Li₅¹⁴⁺ as a bow tie: a lower bound from the local energy, built term by term

An electron moves around these fixed nuclei, with positions (x, y, z) in bohr:
  1: charge 3 at (0, 0, 0)
  2: charge 3 at (1.04, 0.48, 0)
  3: charge 3 at (1.04, −0.48, 0)
  4: charge 3 at (−1.04, 0.48, 0)
  5: charge 3 at (−1.04, −0.48, 0)
E is the ground-state energy. In atomic units, without the constant repulsion between the nuclei, H = −∇²/2 + V, where V is the sum over the nuclei of −(charge)/(distance from the nucleus). Write Δ for ∇².
A variational calculation with many Gaussians gives E ≈ −15.35 (computed). The task is to prove a lower bound without a basis set.

Terms that are alike share a coefficient, and are written as sums:
  Σ is over all the nuclei
  Σ_A is over nucleus 1
  Σ_B is over nuclei 2, 3, 4 and 5
  Σ_K is over the pairs (2, 3) and (4, 5), 0.96 apart
  Σ_L is over the pairs (1, 2), (1, 3), (1, 4) and (1, 5), 1.1 apart
Inside a sum, a is the electron's distance from the first nucleus and b from the second. So |∇a| = 1 and Δa = 2/a, and c = ∇a·∇b is the cosine of the angle between the directions to the two nuclei. Also r² = x² + y² + z².

The local energy of φ = exp(−S) is
  W = Hφ/φ = V + ΔS/2 − |∇S|²/2.
For any state ψ, integration by parts gives ⟨ψ|H − W|ψ⟩ = ∫|∇ψ − ψ∇φ/φ|²/2 ≥ 0, so E ≥ inf W (Barta's inequality). Here S must be finite inside the region. It may have cusps, but no kink across a surface, which would add a delta function to W. W is concave in the coefficients of S, so optimizing them is a convex problem with one constraint for each configuration, and only a few constraints are active. Adding a multiple of f to S changes W at the rate Δf/2 − ∇S·∇f. It can raise the best bound by at most its coefficient times the sum of these rates, weighted by the active constraints' Lagrange multipliers. Limits are for ε → 0⁺. Where W diverges, the constraint is that its leading coefficient is not negative, and the rates are those of that coefficient. The rates use the printed coefficients. Multipliers and optimized values are only computed. The multipliers add up to 1, apart from those where W diverges, and negligible ones are left out. “Proved” means that W ≥ the bound was verified for all configurations by interval arithmetic on boxes, with 1/r as a coordinate far away, and with each pole bounded through its coefficient. Proved bounds are rounded down, and the gaps and their percentages come from the bounds and E as printed.

Start with S = α Σ_A(a) + β Σ_B(a), a product of orbitals on all the nuclei. W's poles at the nuclei must not be negative, so α ≥ 3 and β ≥ 3. But far away all the ∇a are parallel, so |∇S|² tends to at least 225, and the best bound is only −225/2. S needs each cusp only near its own nucleus.

Each new term comes from a scan of simple ones, with additive constants sized from the variational calculation. Every candidate in turn is added, with all the coefficients roughly optimized, and one is picked by how close its bound comes to the computed E, with a penalty for a long formula. The other candidates shown are sampled afterwards, favouring those that gain, but leaving out any that beat it or nearly tie. Pairs of the candidates shown are tried too, though some may be skipped. A pair is kept only if it looks clearly better than those tried that include the term picked and have no tiny coefficient. The search also tries dropping a term that it added earlier. These tries are reported only when they are adopted.

Round 1. About 150 candidates are tried for a term γf, including these:
  f = Σ_K(ln(0.5 + (a − b)²)), Δf = Σ_K(4(a − b)/(a(0.5 + (a − b)²)) − 4(a − b)/(b(0.5 + (a − b)²)) + 4(1 − c)/(0.5 + (a − b)²) + 8(a − b)²(c − 1)/(0.5 + (a − b)²)²).
  f = x²/(0.5 + r²)², Δf = 2/(0.5 + r²)² − 28x²/(0.5 + r²)³ + 24r²x²/(0.5 + r²)⁴.
  f = x²y²/(0.5 + r²)², Δf = 2x²/(0.5 + r²)² + 2y²/(0.5 + r²)² − 44x²y²/(0.5 + r²)³ + 24r²x²y²/(0.5 + r²)⁴.
  f = ln(Σ(a)), for which, with m for the sum, ∇m = Σ((1)∇a), Δm = Σ(2/a) and Δf = Δm/m − |∇m|²/m².
  f = ln(2 Σ_A(exp(−2.5a)) + Σ_B(exp(−2.5a))).
With all the coefficients optimized again:
  f | best γ | bound
  Σ_K(ln(0.5 + (a − b)²)) | −1.7 | −35.92
  x²/(0.5 + r²)² | no gain (meaning under about 1% of what is left to gain)
  x²y²/(0.5 + r²)² | no gain
  ln(Σ(a)) | 32 | −69.58
  ln(2 Σ_A(exp(−2.5a)) + Σ_B(exp(−2.5a))) | −1.4 | −15.67
Keep ln(2 Σ_A(exp(−2.5a)) + Σ_B(exp(−2.5a))), so that S = α Σ_A(a) + β Σ_B(a) + γ ln(2 Σ_A(exp(−2.5a)) + Σ_B(exp(−2.5a))).
With γ = −1.37, β = 0.29 and α = −0.06, E ≥ −15.69 is proved, which leaves a gap of 0.34 to the computed E.
At the optimum, the active constraints are:
  (1) (0, 0, 0.35), 0.35 from nucleus 1: multiplier 0.55
  (2) (0.6, 0, 0.14), 0.62 from nucleus 1: multiplier 0.35
  (3) (1.23, 0.55, 0), 0.20 from nucleus 2: multiplier 0.1
  (4) (ε, 0, 0), on nucleus 1: εW → α − 2.24γ − 3 (to three digits), multiplier 0.4

Round 2. About 150 candidates are tried for a term δf, including these:
  f = ln(Σ(exp(−3a))), for which, with m for the sum, ∇m = Σ((−3 exp(−3a))∇a), Δm = Σ((9 − 6/a) exp(−3a)) and Δf = Δm/m − |∇m|²/m².
  f = Σ_L(1/(0.2 + ab)), Δf = Σ_L(−2a/(b(0.2 + ab)²) − 2b/(a(0.2 + ab)²) − 2c/(0.2 + ab)² + 2a²/(0.2 + ab)³ + 2b²/(0.2 + ab)³ + 4abc/(0.2 + ab)³).
  f = Σ_L(1/(0.05 + ab)), Δf = Σ_L(−2a/(b(0.05 + ab)²) − 2b/(a(0.05 + ab)²) − 2c/(0.05 + ab)² + 2a²/(0.05 + ab)³ + 2b²/(0.05 + ab)³ + 4abc/(0.05 + ab)³).
  f = ln(0.7 Σ_A(exp(−4a)) + Σ_B(exp(−4a))).
With all the coefficients optimized again:
  f | rates at (1), (2), (3), (4) | weighted sum | best δ | bound
  ln(Σ(exp(−3a))) | 2.34, 0.208, −1.02, −2.66 | 0.19 | 0.15 | −15.65
  Σ_L(1/(0.2 + ab)) | 32, 1.2, 23, −110 | −24 | no gain
  Σ_L(1/(0.05 + ab)) | 73, 3.2, 66, −1800 | −670 | −0.000029 | −15.66
  ln(0.7 Σ_A(exp(−4a)) + Σ_B(exp(−4a))) | 3.1, 1.5, −2.3, −3.8 | 0.48 | 0.16 | −15.64
Keep ln(0.7 Σ_A(exp(−4a)) + Σ_B(exp(−4a))), so that S = α Σ_A(a) + β Σ_B(a) + γ ln(2 Σ_A(exp(−2.5a)) + Σ_B(exp(−2.5a))) + δ ln(0.7 Σ_A(exp(−4a)) + Σ_B(exp(−4a))).
With δ = 0.16, γ = −1.67, β = 0.27 and α = −0.14, E ≥ −15.65 is proved, which leaves a gap of 0.30.
At the optimum, the active constraints are:
  (1) (0, 0, 0.296), 0.30 from nucleus 1: multiplier 0.85
  (2) (0.7, 0.18, 0.09), 0.46 from nucleus 2: multiplier 0.08
  (3) (1.19, 0.54, 0), 0.16 from nucleus 2: multiplier 0.07

Round 3. About 140 candidates are tried for a term ηf, including these:
  f = z²/(0.2 + r²), Δf = 2/(0.2 + r²) − 14z²/(0.2 + r²)² + 8r²z²/(0.2 + r²)³.
  f = Σ_B(√(0.2 + a²)), Δf = Σ_B(3/√(0.2 + a²) − a²/((0.2 + a²)√(0.2 + a²))).
  f = ln(Σ(exp(−6a))), for which, with m for the sum, ∇m = Σ((−6 exp(−6a))∇a), Δm = Σ((36 − 12/a) exp(−6a)) and Δf = Δm/m − |∇m|²/m².
  f = Σ_K(ln(0.5 + ab)), Δf = Σ_K(2a/(b(0.5 + ab)) + 2b/(a(0.5 + ab)) + 2c/(0.5 + ab) − a²/(0.5 + ab)² − b²/(0.5 + ab)² − 2abc/(0.5 + ab)²).
  f = Σ_B(√(0.5 + a²)), Δf = Σ_B(3/√(0.5 + a²) − a²/((0.5 + a²)√(0.5 + a²))).
With all the coefficients optimized again:
  f | rates at (1), (2), (3) | weighted sum | best η | bound
  z²/(0.2 + r²) | −7.2, 1.2, 0.52 | −6.0 | −0.0097 | −15.592
  Σ_B(√(0.2 + a²)) | 0.39, 3.5, −6.6 | 0.15 | 0.19 | −15.623
  ln(Σ(exp(−6a))) | −0.70, −0.81, −12 | −1.5 | −0.0096 | −15.628
  Σ_K(ln(0.5 + ab)) | −0.46, 2.1, −0.75 | −0.28 | −0.30 | −15.584
  Σ_B(√(0.5 + a²)) | 0.56, 3.1, −6.7 | 0.26 | 0.33 | −15.592
Some of their pairs, including the one that looked best, as ηf + ζg:
  f | g | best η, ζ | bound
  z²/(0.2 + r²) | Σ_B(√(0.2 + a²)) | −0.013, 0.27 | −15.547
  Σ_B(√(0.2 + a²)) | Σ_K(ln(0.5 + ab)) | −0.0091, −0.30 | −15.584
  ln(Σ(exp(−6a))) | Σ_B(√(0.5 + a²)) | −0.0051, 0.33 | −15.590
  Σ_K(ln(0.5 + ab)) | Σ_B(√(0.5 + a²)) | −0.23, 0.14 | −15.578
Keep z²/(0.2 + r²) and Σ_B(√(0.2 + a²)), so that S = α Σ_A(a) + β Σ_B(a) + γ ln(2 Σ_A(exp(−2.5a)) + Σ_B(exp(−2.5a))) + δ ln(0.7 Σ_A(exp(−4a)) + Σ_B(exp(−4a))) + ηz²/(0.2 + r²) + ζ Σ_B(√(0.2 + a²)).
With ζ = 0.3, η = −0.014, δ = 0.17, γ = −1.756, β = 0.045 and α = −0.294, E ≥ −15.56 is proved, which leaves a gap of 0.21.

So far, S = −0.294 Σ_A(a) + 0.045 Σ_B(a) − 1.756 ln(2 Σ_A(exp(−2.5a)) + Σ_B(exp(−2.5a))) + 0.17 ln(0.7 Σ_A(exp(−4a)) + Σ_B(exp(−4a))) − 0.014z²/(0.2 + r²) + 0.3 Σ_B(√(0.2 + a²))
gives E ≥ −15.56. The gap is 1.4% of the binding energy, −E.

The search went further. Those steps are left out, as each gained little or was not proved, but they did lead to a better bound. The best one proved is E ≥ −15.485, which leaves a gap of 0.14, and comes from
  S = −0.27 Σ_A(a) + 0.024 Σ_B(a) − 1.785 ln(2 Σ_A(exp(−2.5a)) + Σ_B(exp(−2.5a))) + 0.13 ln(0.7 Σ_A(exp(−4a)) + Σ_B(exp(−4a))) − 0.037z²/(0.2 + r²) + 0.3 Σ_B(√(0.2 + a²)) + 0.09x²y²/(0.5 + r²)³ − 0.006y²/(0.2 + r²)² + 0.05 ln(2 Σ_A(exp(−4a)) + Σ_B(exp(−4a))).